A parabolic quantum dot with Rashba coupling and an exchange field

An electron in the continuum plane has H = ½π² + ½r² + 0.25(σ_xπ_y − σ_yπ_x) + ½σ_z, with π = p, Pauli matrices σ and ħ = m = e = 1. Enclose E, the second level with J = L_z + σ_z/2 = −3/2.

Bounds, including intermediate ones, are rounded outwards (lower ones down, upper ones up). Relative gaps come from the printed numbers.

With n₊ and n₋ circular quanta, L_z = n₊ − n₋ and the energy is 1 + n₊ + n₋ + ½σ_z. The coupling raises n₊ while turning ↑ to ↓, with the squared element 0.0625(n₊ + 1), and raises n₋ while turning ↓ to ↑, with 0.0625(n₋ + 1). The sector is a chain with energies aᵢ and bonds bᵢ from i to i + 1:
i | n₊, n₋, spin | aᵢ | bᵢ²
0 | 0, 1, ↓ | 1.5 | 0.125
1 | 0, 2, ↑ | 3.5 | 0.0625
2 | 1, 2, ↓ | 3.5 | 0.1875
3 | 1, 3, ↑ | 5.5 | 0.125
4 | 2, 3, ↓ | 5.5 | 0.25
5 | 2, 4, ↑ | 7.5 | 0.1875
6 | 3, 4, ↓ | 7.5 | 0.3125
7 | 3, 5, ↑ | 9.5 | 0.25

Cutting the chain gives upper bounds. For lower bounds, Cauchy–Schwarz trades each bond b of the tail for shifts −w and −b²/w of its two sites. If the tail then stays above ε, there are at most as many levels below ε as negative pivots dᵢ = aᵢ − ε − bᵢ²/dᵢ₊₁.

Keep 3 sites, with w alternating between 0.085 and 0.058 from b₂ on. Site 3 becomes 5.5 − 0.058 − 0.1875/0.085 ≥ 3.236, and site 4 becomes 5.5 − 0.085 − 0.125/0.058 ≥ 3.259. Every two sites these rise by 1.3 and 0.92. At ε = 3.231:
  d₂ = 0.269 − 0.085 ≈ 0.184
  d₁ = 0.269 − 0.0625/0.184 ≈ −0.07067
  d₀ = −1.731 + 0.125/0.07067 ≈ 0.038
With one negative pivot, E ≥ 3.231. The plain cut at ε = 3.283 has
  d₂ = 0.217
  d₁ = 0.217 − 0.0625/0.217 ≈ −0.07102
  d₀ = −1.783 + 0.125/0.07102 ≈ −0.023
With two negative pivots, E ≤ 3.283.

Keep 6 sites, with w alternating between 0.045 and 0.051 from b₅ on. Site 6 becomes 7.5 − 0.051 − 0.1875/0.045 ≥ 3.28233333, and site 7 becomes 9.5 − 0.045 − 0.3125/0.051 ≥ 3.32754901. Every two sites these rise by 0.61 and 0.77. At ε = 3.23167604:
  d₅ = 4.26832396 − 0.045 ≈ 4.22332
  d₄ = 2.26832396 − 0.25/4.22332 ≈ 2.209129
  d₃ = 2.26832396 − 0.125/2.209129 ≈ 2.21174057
  d₂ = 0.26832396 − 0.1875/2.21174057 ≈ 0.1835490987
  d₁ = 0.26832396 − 0.0625/0.1835490987 ≈ −0.072184386
  d₀ = −1.73167604 + 0.125/0.072184386 ≈ 0.00000039
With one negative pivot, E ≥ 3.23167604. The plain cut at ε = 3.23167643 has
  d₅ = 4.26832357
  d₄ = 2.26832357 − 0.25/4.26832357 ≈ 2.209752565
  d₃ = 2.26832357 − 0.125/2.209752565 ≈ 2.2117561507
  d₂ = 0.26832357 − 0.1875/2.2117561507 ≈ 0.18354930592
  d₁ = 0.26832357 − 0.0625/0.18354930592 ≈ −0.0721843915
  d₀ = −1.73167643 + 0.125/0.0721843915 ≈ −0.00000013
With two negative pivots, E ≤ 3.23167643.

In exact arithmetic, with gaps relative to the oscillator energy 1:
sites | first w | lower | upper | relative gap | seconds
2 | 0.35 | 3.22 | 3.57 | 0.35 | 0.04
3 | 0.085 | 3.231 | 3.283 | 0.052 | 0.04
4 | 0.057 | 3.2316 | 3.2330 | 0.0014 | 0.04
5 | 0.06 | 3.231675 | 3.231712 | 3.7e-5 | 0.04
6 | 0.045 | 3.23167604 | 3.23167643 | 3.9e-7 | 0.05
8 | 0.041 | 3.23167605026 | 3.23167605030 | 4.0e-11 | 0.05

The eigenstate's weights on sites 0 to 5 are about 0.0140, 0.3367, 0.6247, 0.0239, 6.1e-4 and 8.6e-6 (uncertified). They give ⟨σ_z⟩ ≈ −0.279.

The lowest level at six values of J:
J | without the coupling | lower | upper
3/2 | 2.5 | 2.13252 | 2.13253
1/2 | 1.5 | 1.23545 | 1.23546
−1/2 | 0.5 | 0.46874 | 0.46876
−3/2 | 1.5 | 1.43844 | 1.43845
−5/2 | 2.5 | 2.40899 | 2.40900
−7/2 | 3.5 | 3.38033 | 3.38034
Of these, J = −1/2 is the lowest. Any other J has n₊ ≥ 2 or n₋ ≥ 4, so its quanta carry at least 2. Completing squares with a share 0.2 of that energy absorbs the coupling, and leaves at least 1 + 0.8·2 + min(0.5 − 0.0625/0.2, −0.5 − 0.0625/0.2) ≥ 1.787, so J = −1/2 is the ground state.